Density-matrix conditions for a 12-site piece of the triangular lattice in the Hubbard model

The sites, with one orbital each, lie on a triangular grid:

   1   2   3   4   5
 6   7           8   9  10
              11      12

The 16 nearest-neighbour bonds are 1–2–3–4–5, 6–7, 8–9–10, 1–6, 1–7, 2–7, 4–8, 5–8, 5–9, 8–11, 9–12 and 10–12. The Hamiltonian is H = −t Σ hᵢⱼ + U Σ nᵢ↑nᵢ↓, where hᵢⱼ = Σσ (c†ᵢσ cⱼσ + h.c.) hops along a bond. Here t = −1 and U = 8, so energies are in units of |t|.

We bound E₀, the lowest energy of this finite lattice model with 12 electrons and any spin, by minimizing ⟨H⟩ under conditions that every two-electron density matrix obeys. The dual solutions are verified in interval arithmetic.

Bounds are rounded outwards (lower ones down, upper ones up). Gaps, gains and their percentages come from the printed numbers.

The one-electron levels are −2.124, −1.750, −1.341, −1 (three times), −0.255, 0.263, 0.903, 1.684, 2.641 and 2.979, so 12 free electrons close a shell below a gap of 0.745. The best determinant found, with Sᶻ = 1, gives E₀ ≤ −3.175 and a Lanczos vector of spin 0 over 853,776 determinants gives E₀ ≤ −4.235, a correlation energy of 1.060.

Averaged over spin rotations and the four permutations of the sites that preserve H, the one- and two-electron density matrices have 2967 distinct entries, which fix ⟨H⟩ and are tied by ⟨Σnᵢ⟩ = 12 and ⟨c†c(Σnᵢ − 12)⟩ = 0. Condition D asks for ⟨A†A⟩ ≥ 0 for every combination A of products cc, which gives blocks of 78 singlet and 66 triplet pairs. Alone, it lets all 66 electron pairs take the ground state of two electrons with the one-body terms divided by 11. That energy is at least −0.3553 for a singlet and −0.3522 for a triplet, so E₀ ≥ 66×(−0.3553) = −23.4498. This puts 9.17 electrons in one orbital.

Q does the same for c†c†, and G for c†c less a constant, with 144 charge and 144 spin operators. T1 and T2 ask for ⟨A†A + AA†⟩ ≥ 0 with A made of ccc or of c†cc, in which three-electron terms cancel. Here their terms lie on at most two sites or on one of the 21 connected triples. Symmetry splits the blocks further.

conditions | largest block | seconds | E₀ ≥ | gap/correlation energy
DQ | 57 | 5.8 | −9.007 | 450%
DG | 102 | 12 | −5.339 | 104%
DQG | 102 | 14 | −5.138 | 85%
DQG + T1 | 123 | 15 | −4.698 | 44%
DQG + T2 terms within a bond | 102 | 11 | −5.009 | 73%
DQG + T2 terms on any two sites | 286 | 21 | −4.601 | 35%
DQG + T1 + T2 | 379 | 31 | −4.417 | 17%

The optima found violate the missing conditions by these lowest eigenvalues, for A with a unit vector of coefficients over distinct products of spin orbitals.

optimum | Q (singlet, triplet) | G (charge, spin) | T1 (spin ½, 3/2) | T2 (spin ½, 3/2)
D | −4.8, −4.8 | −23, −46 | −3.8, −2.5 | −22, −21
DQ | imposed | −0.98, −1.1 | −0.16, −0.10 | −1.1, −1.1
DG | −0.14, −0.031 | imposed | −0.16, −0.032 | −0.24, −0.11
DQG | imposed | imposed | −0.069, −0.071 | −0.12, −0.11
DQG + T1 | imposed | imposed | imposed | −0.066, −0.078

A most violated T2 operator at the DQG optimum has 8%, 76% and 16% of its weight on one, two and three sites. Of the 0.721 that T1 and T2 gain together, T1 alone brings 61% and T2 within bonds 18%. Taking one block out of DQG lowers its unrounded bound by 0.531 for G's spin block, 0.217 for D's singlets, 0.199 for Q's singlets and 0.139 for G's charge block, and by under 0.001 for D's triplets or Q's triplets. Some of the uncertified optimal moments compare with the symmetry-averaged trial state's as follows.

moment | DQ | DQG | all five | trial state
⟨n₁⟩ | 1.009 | 1.001 | 0.987 | 0.986
⟨n₂⟩ | 0.995 | 1.001 | 1.010 | 1.012
⟨n₃⟩ | 0.991 | 0.993 | 1.000 | 1.001
⟨n₄⟩ | 0.995 | 0.998 | 1.006 | 1.006
⟨n₅⟩ | 1.001 | 0.999 | 0.998 | 0.998
⟨n₁↑n₁↓⟩ | 0.033 | 0.039 | 0.030 | 0.026
⟨n₂↑n₂↓⟩ | 0.031 | 0.046 | 0.053 | 0.051
⟨n₃↑n₃↓⟩ | 0.027 | 0.038 | 0.040 | 0.037
⟨n₄↑n₄↓⟩ | 0.029 | 0.044 | 0.051 | 0.048
⟨n₅↑n₅↓⟩ | 0.034 | 0.041 | 0.044 | 0.042
⟨h₁₂⟩ | −0.594 | −0.536 | −0.547 | −0.556
⟨h₁₆⟩ | −0.750 | −0.575 | −0.590 | −0.602
⟨h₁₇⟩ | −0.629 | −0.367 | −0.114 | −0.028
⟨h₂₃⟩ | −0.983 | −0.695 | −0.619 | −0.484
⟨h₃₄⟩ | −0.988 | −0.712 | −0.702 | −0.731
⟨S₁·S₂⟩ | −0.436 | −0.230 | −0.347 | −0.399
⟨S₁·S₆⟩ | −0.770 | −0.306 | −0.405 | −0.454
⟨S₁·S₇⟩ | −0.579 | −0.067 | 0.143 | 0.217
⟨S₂·S₃⟩ | −1.073 | −0.381 | −0.338 | −0.251
natural occupation 5 | 1.576 | 1.348 | 1.372 | 1.362
natural occupation 6 | 1.324 | 1.184 | 1.044 | 1.004
natural occupation 7 | 0.881 | 1.005 | 1.029 | 1.000
natural occupation 8 | 0.407 | 0.768 | 0.747 | 0.689

As the electron number N varies, the first three rungs give these lower bounds.

N | best determinant | trial spin | E₀ ≤ | DQ | DG | DQG | last gap/correlation energy
8 | −8.276 | 0 | −8.929 | −11.032 | −9.791 | −9.635 | 108%
9 | −7.701 | 3/2 | −8.619 | −11.556 | −9.806 | −9.562 | 103%
10 | −6.447 | 1 | −7.669 | −11.735 | −9.293 | −9.032 | 112%
11 | −4.853 | 1/2 | −6.124 | −11.161 | −7.990 | −7.769 | 129%
12 | −3.175 | 0 | −4.235 | −9.007 | −5.339 | −5.138 | 85%
13 | 3.234 | 1/2 | 1.354 | −4.033 | −1.211 | −0.334 | 90%
14 | 9.547 | 0 | 7.238 | 2.373 | 3.682 | 5.798 | 62%